Casimir bounds for Mn₁₆ as a 4×4 grid

All 16 sites are Mn²⁺ (s = 5/2). H = Σ J Sᵢ·Sⱼ over 24 bonds (model values, cm⁻¹):
J = 4 on 1–2, 1–5, 2–3, 2–6, 3–4, 3–7, 4–8, 5–6, 5–9, 6–7, 6–10, 7–8, 7–11, 8–12, 9–10, 9–13, 10–11, 10–14, 11–12, 11–15, 12–16, 13–14, 14–15, 15–16
Bound E₀, the lowest of its 2.8×10¹² energies, by splitting H into solvable pieces.

Bounds, including those in the coupled state's steps, are rounded outwards (lower ones down, upper ones up). Gaps, the slack and its shares come from the printed numbers.

If H is a sum of pieces, E₀ is at least the sum of their lowest eigenvalues. S(A) sums the spins on the sites A, so S(A)² = Σ s(s+1) + 2Σ Sᵢ·Sⱼ. Two such spins of sizes a and b, coupled to c (written a ⊗ b → c), have S(A)·S(B) = [c(c+1) − a(a+1) − b(b+1)]/2. Images are under the 8 symmetries generated by (1 4)(2 3)(5 8)(6 7)(9 12)(10 11)(13 16)(14 15) and (2 5)(3 9)(4 13)(7 10)(8 14)(12 15).

Minimizing each bond, E₀ ≥ −24×4×(5/2)×(5/2 + 1) = −840. That would need S₆·S(2,5,7,10) = −4×8.75 = −35, below its minimum −27.5.

A star is a site with some of its neighbours. A linear program shares the couplings among stars:
  2 S₆·S(2,5,7,10) ≥ −2×(5/2)×(10 + 1) = −55; likewise S₇·S(3,6,8,11), S₁₀·S(6,9,11,14) and S₁₁·S(7,10,12,15)
  2 S₂·S(1,3,6) ≥ −2×(5/2)×(15/2 + 1) = −42.5 [8 images]
  2 S₁·S(2,5) ≥ −2×(5/2)×(5 + 1) = −30; likewise S₄·S(3,8), S₁₃·S(9,14) and S₁₆·S(12,15)
Pairs in several pieces get their full J: 2×2 = 4 on 1–2, 2–3, 2–6, 6–7 (and pairs equivalent by symmetry). So E₀ ≥ −4×55 − 8×42.5 − 4×30 = −680. Bicliques such as S(1,6)·S(2,5) gain nothing.

Any state's mean energy bounds E₀ from above. A collinear state with 2, 4, 5, 7, 10, 12, 13, 15 down satisfies every bond and gives −24×25 = −600. In a coupled state Sᵢ acts as gᵢS(A) (projection theorem), with g = 1 at first. Joining A to B adds the energy K times the product S(A)·S(B), where K = Σ J gᵢgⱼ over the bonds between them:
  Align S(1,3,6,16) to 10: g = 1/4.
  Align S(4,10,13,15) to 10: g = 1/4.
  Align S(7,12) to 5: g = 1/2.
  Align S(8,11) to 5: g = 1/2.
  S(4,10,13,15) with S₁₄, 10 ⊗ 5/2 → 15/2: product (63.75 − 110 − 8.75)/2 = −27.5, K = 3×4×(1/4) = 3, energy −82.5; g scales by (110 − 27.5)/63.75 = 22/17 and −5/17.
  S(4,10,13,14,15) with S(7,12), 15/2 ⊗ 5 → 25/2: product (168.75 − 63.75 − 30)/2 = 37.5, K = 0, energy 0; g scales by (63.75 + 37.5)/168.75 = 3/5 and 2/5.
  S(4,7,10,12,13,14,15) with S(8,11), 25/2 ⊗ 5 → 15/2: product (63.75 − 168.75 − 30)/2 = −67.5, K = 3×4×(33/170)×(1/2) + 4×4×(1/5)×(1/2) = 47/17, energy −6345/34; g scales by (168.75 − 67.5)/63.75 = 27/17 and −10/17.
  S(4,7,8,10…15) with S₅, 15/2 ⊗ 5/2 → 10: product (110 − 63.75 − 8.75)/2 = 18.75, K = 0, energy 0; g scales by (63.75 + 18.75)/110 = 3/4 and 1/4.
  S(1,3,6,16) with S₂, 10 ⊗ 5/2 → 15/2: product (63.75 − 110 − 8.75)/2 = −27.5, K = 3×4×(1/4) = 3, energy −82.5; g scales by (110 − 27.5)/63.75 = 22/17 and −5/17.
  S(4,5,7,8,10…15) with S₉, 10 ⊗ 5/2 → 15/2: product (63.75 − 110 − 8.75)/2 = −27.5, K = 4×(1/4) + 2×4×(2673/11560) = 4118/1445, energy < −78.370; g scales by (110 − 27.5)/63.75 = 22/17 and −5/17.
  S(1,2,3,6,16) with S(4,5,7…15), 15/2 ⊗ 15/2 → 0: product (0 − 63.75 − 63.75)/2 = −63.75, K = 2×4×(11/34)×(11/34) + 3×4×(29403/98260)×(11/34) + 3×4×(891/2890)×(11/34) > 3.19605, energy < −203.748.
So E₀ ≤ −2×82.5 − 6345/34 − 78.370 − 203.748 < −633.73, with S = 0.

method | certified E₀ | relative gap to −659.10
24 bonds | ≥ −840.00 | 27%
+ 80 stars | ≥ −680.00 | 3.2%
+ 9 bicliques | ≥ −680.00 | 3.2%
+ mixtures of S(A)², S(B)², S(A)·S(B) on pairs, ≤ 6 connected sites, stars or bicliques (0.6 s) | ≥ −680.00 | 3.2%
SDP, ⟨O†O⟩ ≥ 0 for O linear in the spins (21 moments, <0.1 s) | ≥ −840.01 | 27%
SDP, O quadratic (997 moments, 11 s) | ≥ −660.18 | 0.16%
collinear | ≤ −600.00 | 9.0%
coupled | ≤ −633.73 | 3.8%
matrix-product state (80 multiplets kept, S = 0, 10 s) | ≤ −659.10 | 0

Uncertified ⟨Sᵢ·Sⱼ⟩, averaged over images, in the matrix-product state (coupled state in brackets): −7.16 (−6.50) on 1–2, −6.77 (−6.84) on 2–3, −6.75 (−6.65) on 2–6, −6.60 (−6.46) on 6–7. The last split's slack, −659.1 + 680 = 20.9, divides among its pieces by how far their means in that state (from unrounded correlations) exceed their minima:
piece | mean | minimum | share with images
2 S₂·S(1,3,6) | −41.37 | −42.5 | 43%
2 S₆·S(2,5,7,10) | −53.38 | −55 | 31%
2 S₁·S(2,5) | −28.66 | −30 | 26%